The dipole moment μ_z of HSiF from energy bounds alone

HSiF lies in the yz plane, with z pointing from Si to F and H on the +y side. It has Si–H = 1.55 Å, Si–F = 1.64 Å and ∠HSiF = 97°. Ĥ is the Coulomb Hamiltonian of 12 electrons (12 more are frozen) in 9 orbitals: 6a′² 7a′² 8a′² 2a″² 9a′² 10a′² of Hartree–Fock (RHF) in cc-pVDZ, and the 3 virtual combinations closest to the STO-3G space. Its rounded integrals define a finite-basis problem, not the continuum one. Energies are in mEh, with totals counted from E(RHF) = −388.948 Eh. The Fock levels are 6a′ −1576 (91% on F), 7a′ −745 (66% on F), 8a′ −658 (90% on F), 2a″ −641 (95% on F), 9a′ −561 (40% on Si), 10a′ −352 (73% on Si), 3a″ 128 (95% on Si), 11a′ 366 (80% on Si) and 12a′ 451 (62% on Si). Percentages are uncertified weights of orbitals on atoms and, below, of vectors in excitations i → a of the RHF determinant (only the largest are listed).

ψ is the lowest of 1316 ¹A′ states (in Cs), and A is the dipole moment μ_z, Σqz over all charges q, about the centre of nuclear charge (in D). Operators are projected on these states. Enclose ⟨A⟩ in ψ from the concavity of the lowest energy of Ĥ + λA, using a sharp floor under the second level and these trial states, found anew at each λ in fixed orbitals: configuration interaction truncated by excitation rank. Bounds are rounded outwards. Widths are taken from the printed bounds; other table entries, intermediate steps and diagnostics use unrounded values.

As exceptions, the worked example's bounds on ⟨A⟩, its δ, each λ* and ratios quoted in the text come from the printed numbers. The Ritz bound U is rounded up, and Temple's L down.

Shell by shell, RHF gives 19.234 (frozen electrons) − 2×4.527 (6a′) − 2×2.987 (7a′) − 2×4.288 (8a′) − 2×4.625 (2a″) + 2×2.139 (9a′) + 2×3.946 (10a′) ≈ −1.45. A's spectrum lies between A₋ = −13.7 and A₊ = 44.7. With ψ as a trial state, the lowest ¹A′ level of Ĥ + λ(A + 1.4) obeys E₀(λ) ≤ E₀(0) + λ(⟨A⟩ + 1.4). So ⟨A⟩ is enclosed by a Ritz bound U ≥ E₀(0) and Temple's L = E − σ²/(β − E) ≤ E₀(±λ), where E and σ are a trial state's mean energy and spread. β is the second level (at λ = 0, 46% 10a′ → 11a′) rounded down, and is proved by an untimed Cholesky factorization after lifting the lowest state. λ is in mEh per D.

CISDT (396 functions) has U = −43.87. At λ = 10, L = −45.928 − 45.599²/(345 + 45.928) ≈ −51.25, so ⟨A⟩ ≥ −1.4 + (−51.25 + 43.87)/10 ≈ −2.2. At λ = −10, L = −48.336 − 46.595²/(322 + 48.336) ≈ −54.20, so ⟨A⟩ ≤ −1.4 + (−43.87 + 54.20)/10 ≈ −0.3.
λ | E | σ | β | L | ⟨A⟩
−50 | −135.67 | 52.9 | 87 | −148.26 | ≤ 0.7
−20 | −59.42 | 47.3 | 269 | −66.24 | ≤ −0.2
−10 | −48.34 | 46.6 | 322 | −54.20 | ≤ −0.3
−5 | −45.28 | 46.3 | 346 | −50.78 | ≤ 0.0
−2 | −44.24 | 46.2 | 358 | −49.55 | ≤ 1.5
0 | −43.87 | 46.1 | 362 | −49.11 | –
2 | −43.76 | 46.0 | 360 | −49.01 | ≥ −4.0
5 | −44.09 | 45.8 | 355 | −49.36 | ≥ −2.5
10 | −45.93 | 45.6 | 345 | −51.25 | ≥ −2.2
20 | −54.48 | 45.0 | 320 | −59.90 | ≥ −2.3
50 | −119.24 | 42.9 | 213 | −124.78 | ≥ −3.1

Summed over excited states, the uncertified curvature −E₀″(0) is χ = 2×1.32²/444 (35% 10a′ → 11a′) + 2×2.29²/627 (35% 8a′ 10a′ → 3a″²) + 2×1.36²/641 (31% 9a′ → 11a′) + 2×2.13²/701 (66% 9a′ → 12a′) + … ≈ 0.0651. If the uncertainty δ = U − L(0) = 5.24 and χ stayed constant, ±λ would give a width of 2δ/λ + χλ, which is least, 1.7, at λ* = √(10.48/0.0651) ≈ 13. Of the actual 1.9, rounding aside, about 53% comes from the errors of L, 37% from curvature and the rest from the error of U.

For each trial space, trying round λ in a range set by λ*, the excitation gap and A's spread, and with the width in units of 0.166, the distance from RHF's −1.447 to the uncertified true −1.281:
trial | dimension | ms each | δ | λ* | best λ tried | lower | upper | width
RHF | 1 | <0.1 | 160 | 70 | ±20 | −13 | 12 | 150
CISD | 106 | 1 | 13 | 20 | ±20 | −2.8 | 0.2 | 18
CISDT | 396 | 10 | 5.2 | 13 | ±10 | −2.2 | −0.3 | 11
CISDTQ | 891 | 84 | 0.19 | 2.4 | ±2 | −1.45 | −1.12 | 2.0
CISDTQ5 | 1216 | 260 | 0.029 | 0.94 | ±1 | −1.35 | −1.21 | 0.84

From CISDT to CISDTQ5, δ shrinks 180-fold and the width 14-fold. The RHF value, −1.447, is first excluded by CISDTQ5, and that proves that correlation in this space raises ⟨A⟩ by 0.09 to 0.24 D. ⟨A⟩ is negative, as CISDT is the first to prove. Of the uncertified shift, 0.166, changes of occupation (chiefly 9a′ −0.022, 10a′ −0.035, 3a″ +0.039, 11a′ +0.021 and 12a′ +0.023) supply 0.106. The other 0.060 is off-diagonal, A_pq times the density matrix, with its largest terms from 2a″–3a″ (2×1.25×0.0462 ≈ 0.12), 7a′–9a′ (2×3.45×(−0.00444) ≈ −0.031) and 9a′–12a′ (2×1.38×(−0.00849) ≈ −0.023).

Varying Si–F, with new orbitals, CISDTQ5 gives:
Si–F | RHF value | β − U | δ | λ | lower | upper
1.40 Å | −0.13 | 446 | 0.017 | ±1 | −0.091 | −0.008
1.64 Å | −1.45 | 407 | 0.029 | ±1 | −1.35 | −1.21
1.90 Å | −3.03 | 316 | 0.054 | ±1 | −2.81 | −2.59
2.20 Å | −4.89 | 239 | 0.092 | ±1 | −4.45 | −4.10
2.60 Å | −7.26 | 176 | 0.14 | ±1 | −6.44 | −5.87

So ⟨A⟩ falls at each step from 1.40 Å to 2.60 Å.